Positive kernels for the spin-1 chain with Ising couplings (1/r)(3/4)^(r − 1), short-range XX bonds and single-ion anisotropy

Each site n ∈ ℤ has a spin Sₙ of length 1 (ħ = 1), and

H = Σₙ Σᵣ J(r) SᶻₙSᶻₙ₊ᵣ + Σₙ [0.25 (SˣₙSˣₙ₊₁ + SʸₙSʸₙ₊₁) + (Sᶻₙ)²],

with J(r) = (1/r)(3/4)^(r − 1) for every r ≥ 1. Bound the ground-state energy per site, e, with no cut-off on the range.

Bounds are rounded outwards (lower ones down, upper ones up), and each term of a lower bound is rounded down. Gaps and percentages come from the printed numbers.

For a block of ℓ adjacent spins with total spin T, let Q(ℓ) = (Tᶻ)² ≥ 0. Summed over positions, it holds each pair at distance r < ℓ with weight 2(ℓ − r), and each (Sᶻₙ)² with weight ℓ. Since J = 1, 3/8, 3/16, 27/256, 81/1280, 81/2048, … is convex, the numbers a(ℓ) = [J(ℓ − 1) − 2J(ℓ) + J(ℓ + 1)]/2 are positive: a(4) = 51/2560, a(5) ≈ 0.00923, a(6) ≈ 0.00480, a(7) ≈ 0.00269, …. Per site, the sum of a(ℓ)Q(ℓ) over ℓ ≥ 4 is ½G(0) (Sᶻₙ)² + Σᵣ G(r) SᶻₙSᶻₙ₊ᵣ, where G equals J for r ≥ 3 and continues inwards along a straight line, G(2) = 69/256, G(1) = 45/128 and G(0) = 111/256. G is called a positive kernel because this operator is nonnegative.

Taking that operator out of H leaves J − G = 83/128 at r = 1 and 27/256 at r = 2, the short-range terms, and the self-energy −(111/512) (Sᶻₙ)². This is the sum of the translates of

K = (83/256) (Sᶻ₁Sᶻ₂ + Sᶻ₂Sᶻ₃) + (27/256) Sᶻ₁Sᶻ₃ + (1/8) (Sˣ₁Sˣ₂ + Sʸ₁Sʸ₂ + Sˣ₂Sˣ₃ + Sʸ₂Sʸ₃) + (401/1536) [(Sᶻ₁)² + (Sᶻ₂)² + (Sᶻ₃)²],

and so at least K's lowest level per site. The sectors of K begin at −0.1874 for total Sᶻ = 0 (7 states), −0.006 for ±1 (6), 0.529 for ±2 (3) and 787/512 ≈ 1.537 for ±3 (1). The lowest is a root of 1152λ³ − 708λ² − 13λ + 30. So e ≥ −0.1874.

A matrix-product state of bond dimension 24, with blocks of over 49 spins bounded piecewise by Cauchy–Schwarz, gives e ≤ −0.1065. It has ⟨Q(4)⟩ = 0.17, ⟨Q(5)⟩ = 0.17, ⟨Q(6)⟩ = 0.17, ⟨Q(7)⟩ = 0.17 and ⟨Q(12)⟩ = 0.17. Its Σ a(ℓ)⟨Q(ℓ)⟩ over 4 ≤ ℓ ≤ 49 is 0.0068, which is 8% of the gap from −0.1065 down to −0.1874.

Using only blocks with ℓ ≥ 6 gives G(0), …, G(4) ≈ 0.1819, 0.1582, 0.1345, 0.1107, 0.0870, so J − G ≈ 0.8418, 0.2405, 0.0768, 0.0185. Sharing each remaining term unevenly among its copies on five spins gives

K = 0.08 Sᶻ₁Sᶻ₂ + 0.34 Sᶻ₂Sᶻ₃ + 0.3418 Sᶻ₃Sᶻ₄ + 0.08 Sᶻ₄Sᶻ₅ + 0.02 Sᶻ₁Sᶻ₃ + 0.1805 Sᶻ₂Sᶻ₄ + 0.04 Sᶻ₃Sᶻ₅ + 0.0384 Sᶻ₁Sᶻ₄ + 0.0384 Sᶻ₂Sᶻ₅ + 0.0185 Sᶻ₁Sᶻ₅ + 0.06 (Sˣ₁Sˣ₂ + Sʸ₁Sʸ₂) + 0.065 (Sˣ₂Sˣ₃ + Sʸ₂Sʸ₃) + 0.065 (Sˣ₃Sˣ₄ + Sʸ₃Sʸ₄) + 0.06 (Sˣ₄Sˣ₅ + Sʸ₄Sʸ₅) + 0.02 (Sᶻ₁)² + 0.26 (Sᶻ₂)² + 0.349 (Sᶻ₃)² + 0.26 (Sᶻ₄)² + 0.02 (Sᶻ₅)².

The lowest sectors of K begin at −0.119104 for total Sᶻ = 0, −0.091 for ±1, −0.025 for ±2 and 0.325 for ±3. So e ≥ −0.1192 − 0.0002 (rounding of the couplings) = −0.1194.

Below, couplings that fit in a cluster are bounded by minimizing over density matrices with equal left and right marginals. The longer ones are each set to their least value, −J(r), or absorbed in a kernel that equals J at those distances. It is the straight line, or an optimized one that may hold any squares of weighted sums of 25 adjacent spins. A gap is the distance to −0.1065 as a fraction of that bound's depth below the infinite-temperature energy of 2/3.

spins | ΣJ beyond the cluster | bond by bond | gap | straight line | gap | optimized | gap | its time
3 | 0.47 | −0.658 | 71% | −0.159 | 6.8% | −0.151 | 5.8% | 0.2 s
4 | 0.29 | −0.429 | 42% | −0.130 | 3.0% | −0.126 | 2.5% | 0.2 s
5 | 0.18 | −0.305 | 26% | −0.118 | 1.5% | −0.1155 | 1.2% | 0.6 s

Altogether −0.1155 ≤ e ≤ −0.1065. The lower bound comes from the table's optimized entry for five spins, by a separate certificate that is not printed. On five spins the optimized kernel leaves a gap of 0.0090, 22 times smaller than the 0.1985 from bounding far bonds one by one. The kernels there, and the uncertified means of SᶻₙSᶻₙ₊ᵣ, are:

r | J | straight-line G | optimized G | mean with the optimized G | in the trial state
0 | – | 0.182 | 0.228 | – | –
1 | 1.0 | 0.158 | 0.215 | −0.094 | −0.075
2 | 0.38 | 0.134 | 0.182 | −0.001 | 0.0001
3 | 0.19 | 0.111 | 0.141 | −0.001 | −0.002
4 | 0.11 | 0.087 | 0.099 | −0.094 | −0.0004